Kerr modes with pair hopping on an infinite three-leg ladder

The a are boson annihilation operators, with no limit on the numbers n = a†a. H is the sum of h over all shifts of the site numbers by multiples of 3. Enclose the ground-state energy per cell, e₀, for
  (a) h = −2a₁†a₁ − 2a₂†a₂ − 2a₃†a₃ + 5a₁†²a₁² + 5a₂†²a₂² + 5a₃†²a₃² − (4a₁ + 12a₂ + 4a₃ + a₂†²a₁² + a₄†²a₁² + a₃†²a₂² + a₅†²a₂² + a₆†²a₃² + h.c.)
  (b) h = 2a₁†a₁ + 2a₂†a₂ + 2a₃†a₃ + 9a₁†²a₁² + 9a₂†²a₂² + 9a₃†²a₃² − (12a₁ + 12a₂ + 12a₃ + 2a₂†²a₁² + a₄†²a₁² + 2a₃†²a₂² + 2a₅†²a₂² + a₆†²a₃² + h.c.)
  (c) h = a₁†a₁ − 4a₂†a₂ + a₃†a₃ + 6a₁†²a₁² + 7a₂†²a₂² + 6a₃†²a₃² − (8a₁ + 8a₂ + 8a₃ + a₂†²a₁² + a₄†²a₁² + a₃†²a₂² + a₅†²a₂² + a₆†²a₃² + h.c.)
  (d) h = −8a₁†a₁ − 8a₂†a₂ − 8a₃†a₃ + 9a₁†²a₁² + 9a₂†²a₂² + 9a₃†²a₃² − (8a₁ + 12a₂ + 8a₃ + 2a₂†²a₁² + a₄†²a₁² + 2a₃†²a₂² + 2a₅†²a₂² + a₆†²a₃² + h.c.)

Bounds are rounded outwards (lower ones down, upper ones up). Percentages come from the rounded numbers as printed.

(a) With |A|² = A†A, put each term that changes the n's into a square:
  (1/6)|3a₁² − 2a₂²|² = (3/2)a₁†²a₁² + (2/3)a₂†²a₂² − (a₂†²a₁² + h.c.)
  |a₁² − a₄²|² = a₁†²a₁² + a₄†²a₄² − (a₄†²a₁² + h.c.)
  (1/6)|2a₂² − 3a₃²|² = (2/3)a₂†²a₂² + (3/2)a₃†²a₃² − (a₃†²a₂² + h.c.)
  |a₂² − a₅²|² = a₂†²a₂² + a₅†²a₅² − (a₅†²a₂² + h.c.)
  |a₃² − a₆²|² = a₃†²a₃² + a₆†²a₆² − (a₆†²a₃² + h.c.)
  (2/3)|−3 + 2a₁|² = 6 + (8/3)a₁†a₁ − (4a₁ + h.c.)
  (4/5)|−5 + 3a₂|² = 20 + (36/5)a₂†a₂ − (12a₂ + h.c.)
  (2/3)|−3 + 2a₃|² = 6 + (8/3)a₃†a₃ − (4a₃ + h.c.)
Since a†²a² = n(n − 1), what is left, up to shifts, is −32 and a function of each whole number n:
  (3/2)n₁(n₁ − 1) − (14/3)n₁ ≥ −19/3, at n₁ = 2
  (5/3)n₂(n₂ − 1) − (46/5)n₂ ≥ −88/5, at n₂ = 3
  (3/2)n₃(n₃ − 1) − (14/3)n₃ ≥ −19/3, at n₃ = 2
The squares are nonnegative, so adding all this gives e₀ ≥ −934/15 ≥ −62.2667.

For an upper bound, take coherent states with α = (1.4, 1.6, 1.4) in every cell, which replace each a and a† by its α. Then ⟨h⟩ = −2·1.96 − 2·2.56 − 2·1.96 + 5·3.8416 + 5·6.5536 + 5·3.8416 − 8·1.4 − 24·1.6 − 8·1.4 − 2·5.0176 − 2·3.8416 − 2·5.0176 − 2·6.5536 − 2·3.8416 = −51.12.

Hence −62.2667 ≤ e₀ ≤ −51.12, a gap of 22% of the trial energy's depth below the vacuum (at 0).

(b) Take
  (1/3)|3a₁² − 2a₂²|² = 3a₁†²a₁² + (4/3)a₂†²a₂² − (2a₂†²a₁² + h.c.)
  |a₁² − a₄²|² = a₁†²a₁² + a₄†²a₄² − (a₄†²a₁² + h.c.)
  (1/3)|2a₂² − 3a₃²|² = (4/3)a₂†²a₂² + 3a₃†²a₃² − (2a₃†²a₂² + h.c.)
  2|a₂² − a₅²|² = 2a₂†²a₂² + 2a₅†²a₅² − (2a₅†²a₂² + h.c.)
  |a₃² − a₆²|² = a₃†²a₃² + a₆†²a₆² − (a₆†²a₃² + h.c.)
  (3/5)|−5 + 4a₁|² = 15 + (48/5)a₁†a₁ − (12a₁ + h.c.)
  2|−3 + 2a₂|² = 18 + 8a₂†a₂ − (12a₂ + h.c.)
  (3/5)|−5 + 4a₃|² = 15 + (48/5)a₃†a₃ − (12a₃ + h.c.)
What is left, up to shifts, is −48 and
  4n₁(n₁ − 1) − (38/5)n₁ ≥ −38/5, at n₁ = 1
  (7/3)n₂(n₂ − 1) − 6n₂ ≥ −22/3, at n₂ = 2
  4n₃(n₃ − 1) − (38/5)n₃ ≥ −38/5, at n₃ = 1
So e₀ ≥ −1058/15 ≥ −70.5334.

For an upper bound, take coherent states with α = (1, 1.2, 1) in every cell. Then ⟨h⟩ = 2 + 2·1.44 + 2 + 9 + 9·2.0736 + 9 − 24 − 24·1.2 − 24 − 4·1.44 − 2 − 4·1.44 − 4·2.0736 − 2 = −57.072.

Hence −70.5334 ≤ e₀ ≤ −57.072, a gap of 24% of the trial energy's depth below the vacuum (at 0).

(c) Take
  (1/12)|4a₁² − 3a₂²|² = (4/3)a₁†²a₁² + (3/4)a₂†²a₂² − (a₂†²a₁² + h.c.)
  |a₁² − a₄²|² = a₁†²a₁² + a₄†²a₄² − (a₄†²a₁² + h.c.)
  (1/12)|3a₂² − 4a₃²|² = (3/4)a₂†²a₂² + (4/3)a₃†²a₃² − (a₃†²a₂² + h.c.)
  |a₂² − a₅²|² = a₂†²a₂² + a₅†²a₅² − (a₅†²a₂² + h.c.)
  |a₃² − a₆²|² = a₃†²a₃² + a₆†²a₆² − (a₆†²a₃² + h.c.)
  (2/5)|−5 + 4a₁|² = 10 + (32/5)a₁†a₁ − (8a₁ + h.c.)
  (4/3)|−3 + 2a₂|² = 12 + (16/3)a₂†a₂ − (8a₂ + h.c.)
  (2/5)|−5 + 4a₃|² = 10 + (32/5)a₃†a₃ − (8a₃ + h.c.)
What is left, up to shifts, is −32 and
  (8/3)n₁(n₁ − 1) − (27/5)n₁ ≥ −82/15, at n₁ = 2
  (7/2)n₂(n₂ − 1) − (28/3)n₂ ≥ −35/3, at n₂ = 2
  (8/3)n₃(n₃ − 1) − (27/5)n₃ ≥ −82/15, at n₃ = 2
So e₀ ≥ −273/5 = −54.6.

For an upper bound, take coherent states with α = (1, 1.2, 1) in every cell. Then ⟨h⟩ = 1 − 4·1.44 + 1 + 6 + 7·2.0736 + 6 − 16 − 16·1.2 − 16 − 2·1.44 − 2 − 2·1.44 − 2·2.0736 − 2 = −42.352.

Hence −54.6 ≤ e₀ ≤ −42.352, a gap of 29% of the trial energy's depth below the vacuum (at 0).

(d) Take
  (1/3)|3a₁² − 2a₂²|² = 3a₁†²a₁² + (4/3)a₂†²a₂² − (2a₂†²a₁² + h.c.)
  |a₁² − a₄²|² = a₁†²a₁² + a₄†²a₄² − (a₄†²a₁² + h.c.)
  (1/3)|2a₂² − 3a₃²|² = (4/3)a₂†²a₂² + 3a₃†²a₃² − (2a₃†²a₂² + h.c.)
  2|a₂² − a₅²|² = 2a₂†²a₂² + 2a₅†²a₅² − (2a₅†²a₂² + h.c.)
  |a₃² − a₆²|² = a₃†²a₃² + a₆†²a₆² − (a₆†²a₃² + h.c.)
  (4/3)|−3 + 2a₁|² = 12 + (16/3)a₁†a₁ − (8a₁ + h.c.)
  6|−2 + a₂|² = 24 + 6a₂†a₂ − (12a₂ + h.c.)
  (4/3)|−3 + 2a₃|² = 12 + (16/3)a₃†a₃ − (8a₃ + h.c.)
What is left, up to shifts, is −48 and
  4n₁(n₁ − 1) − (40/3)n₁ ≥ −56/3, at n₁ = 2
  (7/3)n₂(n₂ − 1) − 14n₂ ≥ −28, at n₂ = 3
  4n₃(n₃ − 1) − (40/3)n₃ ≥ −56/3, at n₃ = 2
So e₀ ≥ −340/3 ≥ −113.3334.

For an upper bound, take coherent states with α = (1.4, 1.8, 1.4) in every cell. Then ⟨h⟩ = −8·1.96 − 8·3.24 − 8·1.96 + 9·3.8416 + 9·10.4976 + 9·3.8416 − 16·1.4 − 24·1.8 − 16·1.4 − 4·6.3504 − 2·3.8416 − 4·6.3504 − 4·10.4976 − 2·3.8416 = −89.8128.

Hence −113.3334 ≤ e₀ ≤ −89.8128, a gap of 26% of the trial energy's depth below the vacuum (at 0).